Effective mass along ∇z from the ground state's density, in a tetragonal lattice with space group P4̄m2

In the infinite continuum, H = −∇² + (∇²√ρ)/√ρ has ground state √ρ, where

ρ = 1 − 0.1 C₁ + 0.2 C₂ − 0.35 C₃
C₁ = cos z
C₂ = cos x + cos y
C₃ = cos x sin z − cos y sin z

The coordinates are the phases of the reciprocal basis vectors, in which ∇² = ∂x² + ∂y² + 0.75∂z². For small k along ∇z the lowest band is φ|k|². Bound φ = m/m*, which is also a mean-field condensate's superfluid fraction at this density.

Bounds are rounded outwards (lower ones down, upper ones up). Percentages come from the printed numbers.

For periodic u, the state √ρ exp(iκ(z + u)) has energy κ²J, where J = ⟨ρ|∇(z + u)|²⟩ is a mean over the cell. The best u is exact to order κ², so φ = min J/0.75. Subdividing the cell proves 0.29 ≤ ρ ≤ 1.71, so φ ≥ 0.29. By Cauchy–Schwarz, any conserved current also gives a lower bound. A uniform one gives φ ≥ 1/⟨1/ρ⟩ ≥ 0.87, and straight streamlines (Leggett) the mean of each line's harmonic mean, φ ≥ 0.92. At fixed z, ρ averages to 1 − 0.1 cos z, so the best u(z) gives the harmonic mean of that, φ ≤ 0.995.

Any u has a residual r = ∇·ρ∇(z + u), and correcting it would lower J by exactly ⟨r (−∇·ρ∇)⁻¹ r⟩. Replacing ρ there by its extremes puts the minimum between J − R/0.29 and J − R/1.71, where R = ⟨r (−∇²)⁻¹ r⟩. These nine waves are needed, with −∇²f = tf:

wave | t | mean square
f₁ = sin z | 0.75 | 1/2
f₂ = cos x cos z − cos y cos z | 1.75 | 1/2
f₃ = cos x − cos y | 1 | 1
f₄ = cos x sin z + cos y sin z | 1.75 | 1/2
f₅ = sin 2z | 3 | 1/2
f₆ = cos x cos 2z − cos y cos 2z | 4 | 1/2
f₇ = cos 2x cos z − cos 2y cos z | 4.75 | 1/2
f₈ = cos x cos y sin 2z | 5 | 1/8
f₉ = cos 2x sin 2z + cos 2y sin 2z | 7 | 1/2

∇z·∇C₁ = −0.75 f₁, ∇z·∇C₂ = 0 and ∇z·∇C₃ = 0.75 f₂. So u = 0 has r = 0.075 f₁ − 0.2625 f₂ and R = 0.075²×(1/2)/0.75 + 0.2625²×(1/2)/1.75 ≈ 0.02344, giving 0.892 ≤ φ ≤ 0.982, which gains nothing from below. Next vary u in f₁ and f₂.

−∇·(C₁∇f₁) = (3/4) f₅
−∇·(C₂∇f₁) = (3/4) f₄
−∇·(C₃∇f₁) = −(3/4) f₆
−∇·(C₁∇f₂) = (1/2) f₃ + (5/4) f₆
−∇·(C₂∇f₂) = (11/8) f₇
−∇·(C₃∇f₂) = (3/4) f₅ − (5/2) f₈ + (7/8) f₉

With coefficients c₁ and c₂, J = 0.75 − 0.075 c₁ + 0.2625 c₂ + 0.375 c₁² + 0.875 c₂². Near its minimum, u = 0.1 f₁ − 0.15 f₂ has J ≈ 0.72656 and
r = −0.0075 f₃ − 0.015 f₄ − 0.031875 f₅ − 0.045 f₆ + 0.04125 f₇ + 0.13125 f₈ − 0.0459375 f₉.
Then R ≈ 0.00130 (its largest parts being 33% from f₈, 19% from f₆ and 14% from f₇), so 0.9627 ≤ φ ≤ 0.9678. The best u has the symmetry of ∇z·∇ρ, and all such waves up to a cutoff give:

symmetrized waves in u | J/0.75 ≤ | φ ≥ | φ ≤ | width/(1 − φ) | time
4 with t ≤ 1.75 | 0.9686 | 0.9630 | 0.9677 | 14% | 1 ms
9 with t ≤ 4 | 0.9681 | 0.9642 | 0.9674 | 9.6% | 0.9 ms
20 with t ≤ 7.75 | 0.96683 | 0.96652 | 0.96678 | 0.78% | 1 ms
45 with t ≤ 13.75 | 0.966730 | 0.966685 | 0.966722 | 0.11% | 1 ms
102 with t ≤ 25.75 | 0.9667133 | 0.9667112 | 0.9667130 | 0.0054% | 8 ms
226 with t ≤ 45 | 0.96671246 | 0.96671240 | 0.96671245 | 0.00015% | 10 ms

So 1.03443376 ≤ m*/m ≤ 1.03443382. Second order in ρ − 1 gives 1 − 0.02344/0.75, which is provably too high, by about 6.1% of 1 − φ. Along ∇x, φ lies in [0.9602, 0.9603], so that direction is heavier.

Changing the modulation gives:

ρ | second order | certified φ
1 − 0.05 C₁ + 0.1 C₂ − 0.175 C₃ | 0.9922 | [0.9920, 0.9921]
1 + 0.2 C₂ − 0.35 C₃ | 0.9738 | [0.9721, 0.9722]
1 − 0.1 C₁ − 0.35 C₃ | 0.9688 | [0.9671, 0.9672]
1 − 0.1 C₁ + 0.2 C₂ | 0.9950 | [0.9948, 0.9949]